The C–P π bond order in phosphaethyne from energy bounds alone

Phosphaethyne, HCP, is linear, in the order H–C–P along z. It has C–H = 1.08 Å and C–P = 1.54 Å. Ĥ is the Coulomb Hamiltonian of 10 electrons (12 more are frozen) in 9 orbitals: 5σ² 6σ² 7σ² 2π⁴ of Hartree–Fock (RHF) in cc-pVDZ, and the 4 virtual combinations closest to the STO-3G space. Its rounded integrals define a finite-basis problem, not the continuum one. Energies are in mEh, with totals counted from E(RHF) = −379.127 Eh. The Fock levels are 5σ −966 (52% on C), 6σ −725 (48% on C), 7σ −489 (79% on P), 2π −380 (51% on C), 3π 210 (51% on P), 8σ 475 (40% on C) and 9σ 814 (43% on C). Percentages are uncertified weights of orbitals on atoms and, below, of vectors in excitations i → a of the RHF determinant (only the largest are listed).

ψ is the lowest of 1436 ¹A₁ states (in C₂v), and A is the C–P π bond order, ½(u†v + v†u) summed over spin, for their atomic p_x orbitals u and v. Operators are projected on these states. Atomic orbitals are the valence STO-3G functions, projected on the active orbitals and Löwdin-orthogonalized. Enclose ⟨A⟩ in ψ from the concavity of the lowest energy of Ĥ + λA, using a sharp floor under the second level and these trial states, found anew at each λ in fixed orbitals: configuration interaction truncated by excitation rank. Bounds are rounded outwards. Widths are taken from the printed bounds; other table entries, intermediate steps and diagnostics use unrounded values.

As exceptions, the worked example's bounds on ⟨A⟩, its δ, each λ* and ratios quoted in the text come from the printed numbers. The Ritz bound U is rounded up, and Temple's L down.

The RHF value is 1. A's spectrum lies between A₋ = −1 and A₊ = 1. With ψ as a trial state, the lowest ¹A₁ level of Ĥ + λ(A − 1) obeys E₀(λ) ≤ E₀(0) + λ(⟨A⟩ − 1). So ⟨A⟩ is enclosed by a Ritz bound U ≥ E₀(0) and Temple's L = E − σ²/(β − E) ≤ E₀(±λ), where E and σ are a trial state's mean energy and spread. β is the second level (at λ = 0, 96% 2π → 3π) rounded down, and is proved by an untimed Cholesky factorization after lifting the lowest state. λ is in mEh.

CISDTQ5 (1163 functions) has U = −121.56. At λ = 100, L = −130.341 − 34.973²/(111 + 130.341) ≈ −135.41, so ⟨A⟩ ≥ 1 + (−135.41 + 121.56)/100 ≈ 0.861. At λ = −200, L = −110.934 − 26.023²/(236 + 110.934) ≈ −112.89, so ⟨A⟩ ≤ 1 + (−121.56 + 112.89)/200 ≈ 0.957.
λ | E | σ | β | L | ⟨A⟩
−1000 | −92.84 | 18.4 | 284 | −93.74 | ≤ 0.973
−500 | −101.63 | 22.0 | 266 | −102.95 | ≤ 0.963
−200 | −110.93 | 26.0 | 236 | −112.89 | ≤ 0.957
−100 | −115.52 | 28.1 | 214 | −117.93 | ≤ 0.964
−50 | −118.31 | 29.4 | 197 | −121.05 | ≤ 0.990
0 | −121.56 | 30.9 | 174 | −124.80 | –
20 | −123.03 | 31.6 | 164 | −126.51 | ≥ 0.752
50 | −125.47 | 32.7 | 146 | −129.42 | ≥ 0.842
100 | −130.34 | 35.0 | 111 | −135.41 | ≥ 0.861
200 | −146.30 | 41.9 | 28 | −156.40 | ≥ 0.825
500 | −518.13 | 56.9 | −283 | −531.90 | ≥ 0.179

Summed over excited states, the uncertified curvature −E₀″(0) is χ = 2×0.0909²/474 (77% 2π² → 3π²) + 2×0.161²/628 (87% 2π² → 3π²) + 2×0.0904²/843 (36% 7σ 2π → 3π 8σ) + 2×0.126²/884 (30% 2π² → 3π²) + … ≈ 0.000259. If the uncertainty δ = U − L(0) = 3.24 and χ stayed constant, ±λ would give a width of 2δ/λ + χλ, which is least, 0.082, at λ* = √(6.48/0.000259) ≈ 160. Of the actual 0.096, rounding aside, about 59% comes from the errors of L, 37% from curvature and the rest from the error of U.

For each trial space, trying round λ in a range set by λ*, the excitation gap and A's spread, and with the width in units of 0.0713, the distance from RHF's 0.9998 to the uncertified true 0.9285:
trial | dimension | ms each | δ | λ* | best λ tried | lower | upper | width
RHF | 1 | <0.1 | 1100 | 2900 | 100, −2000 | A₋ | A₊ | 28
CISD | 78 | 0.7 | 89 | 830 | 200, −2000 | −0.2 | A₊ | 17
CISDT | 298 | 5 | 80 | 790 | 200, −2000 | −0.1 | A₊ | 15
CISDTQ | 751 | 45 | 4.4 | 180 | 100, −200 | 0.84 | 0.97 | 1.8
CISDTQ5 | 1163 | 180 | 3.2 | 160 | 100, −200 | 0.861 | 0.957 | 1.3
CISDTQ56 | 1380 | 300 | 0.051 | 20 | ±20 | 0.923 | 0.934 | 0.15

From CISDTQ5 to CISDTQ56, δ shrinks 63-fold and the width 8.7-fold. The RHF value, 0.9998, is first excluded by CISDTQ, and CISDTQ56 proves that correlation in this space lowers ⟨A⟩ by 0.065 to 0.077. Of the uncertified shift, −0.0713, changes of occupation (chiefly 6σ −0.020, 7σ −0.019, 2π −0.138, 3π +0.147 and 8σ +0.027) supply −0.0712. The other −0.0001 is off-diagonal, A_pq times the density matrix, with its largest term from 2π–3π (2×0.00924×(−0.00714) ≈ −0.00013).

Varying C–P, with new orbitals but λ kept near its best value above, CISDTQ56 gives:
C–P | RHF value | β − U | δ | λ | lower | upper
1.30 Å | 0.996 | 387 | 0.018 | ±20 | 0.9479 | 0.9526
1.54 Å | 1 | 296 | 0.051 | ±20 | 0.923 | 0.934
1.80 Å | 0.998 | 226 | 0.22 | ±20 | 0.869 | 0.903
2.10 Å | 0.979 | 168 | 1.0 | ±50 | 0.75 | 0.86
2.50 Å | 0.898 | 105 | 3.6 | 50, −100 | 0.50 | 0.80

So ⟨A⟩ falls at each step up to 2.10 Å.